Two bosons and an impurity in a one-dimensional trap

Two identical bosons A of mass 4 and an atom B of mass 1 move on a continuous line, each in a harmonic trap with ħ = ω = 1. Pairs repel by gδ(x − x′), with g(AA) = 0 and g(AB) = 2. E is the lowest level of odd parity of the internal motion, without the centre of mass's ½.

Bounds are rounded outwards (lower ones down, upper ones up). Gaps come from the printed numbers.

In mass-scaled coordinates this is a plane oscillator, where a pair of reduced mass μ makes a δ line of strength γ = g√μ: 2√(4/5) = 1.7889 for AB. Each ordering fills a wedge of angle φ, with cos²φ = 2 × (4/5)/4² = 1/10 (71.565°) for AAB and cos²φ = (4/5) × (4/5)/1² = 16/25 (36.870°) for ABA. Free levels are 2, 4, 4, 6, 6, 6, 8, 8, …, and hard cores on all three pairs give 1 + 180°/71.565° in AAB, so 2 ≤ E ≤ 3.516.

In the free state with (1, 0) quanta along and across AA, √π V = 2 × 1.7889 × 1/10 ≈ 0.358, so first order estimates 2 + 0.358/√π = 2.202.

Weinstein weakens each line by letting it act on only n Hermite modes. With G their free resolvent, each negative eigenvalue of 1/γ + G(ε) is a level lifted above ε. Take ε = 2.1 and the mode x exp(−x²/2), which leaves 0.6 for the motion across. On one line G = Γ(−0.05)/2Γ(0.45) = −5.2408. Between lines whose directions differ by θ, √π G = Σⱼ C(2j, j) 4⁻ʲ cos²ʲ⁻¹θ (cos²θ − 2j sin²θ)/(2j + 2 − ε):
AB and the other AB, θ = 180° − 36.870°: −√(16/25) × [−1/0.1 − (1/25)/1.9 − (24/125)/3.9 − (608/3125)/5.9 − 0.161/7.9 + …], so the whole series gives G = 4.5836.
On the normalized sum of the AB modes, 1/γ + G = 0.5590 − 5.2408 + 4.5836 ≈ −0.098. Of one free level under 2.1, none can stay, so E ≥ 2.1. At 2.15, 0.284 lifts zero of one, too few.

Rayleigh–Ritz with polynomials in each wedge's polar coordinates gives upper bounds. Gaps are relative to the shift from 2, about 0.111.
n | trial functions | lower | upper | gap | time
1 | 4 | 2.109 | 2.123 | 13% | 40 ms
2 | 12 | 2.1108 | 2.1120 | 1.1% | 60 ms
4 | 40 | 2.111185 | 2.111277 | 0.083% | 80 ms
8 | 84 | 2.111248 | 2.111265 | 0.015% | 0.10 s
16 | 180 | 2.1112614 | 2.1112644 | 0.0027% | 0.19 s
32 | 288 | 2.11126381 | 2.11126440 | 0.00053% | 0.46 s
So 2.11126381 ≤ E ≤ 2.11126440.

The same methods enclose the other low levels of this symmetry.
level | free | bounds (lower at n = 8) | all cores hard
second | 4 | [4.095366, 4.095406] | 3 + 180°/71.565° ≈ 5.515 in AAB
third | 4 | [4.443697, 4.443698] | 1 + 360°/71.565° ≈ 6.030 in AAB
fourth | 6 | [6.085412, 6.085485] | 5 + 180°/71.565° ≈ 7.515 in AAB
fifth | 6 | [6.408383, 6.408386] | 3 + 360°/71.565° ≈ 8.030 in AAB
sixth | 6 | [6.725530, 6.725532] | 1 + 540°/71.565° ≈ 8.546 in AAB

Scaling all couplings:
g(AB) | lower at n = 16 | upper
0.2 | 2.0186528 | 2.0186529
1 | 2.0716278 | 2.0716284
4 | 2.154261 | 2.154276
20 | 2.22568 | 2.22587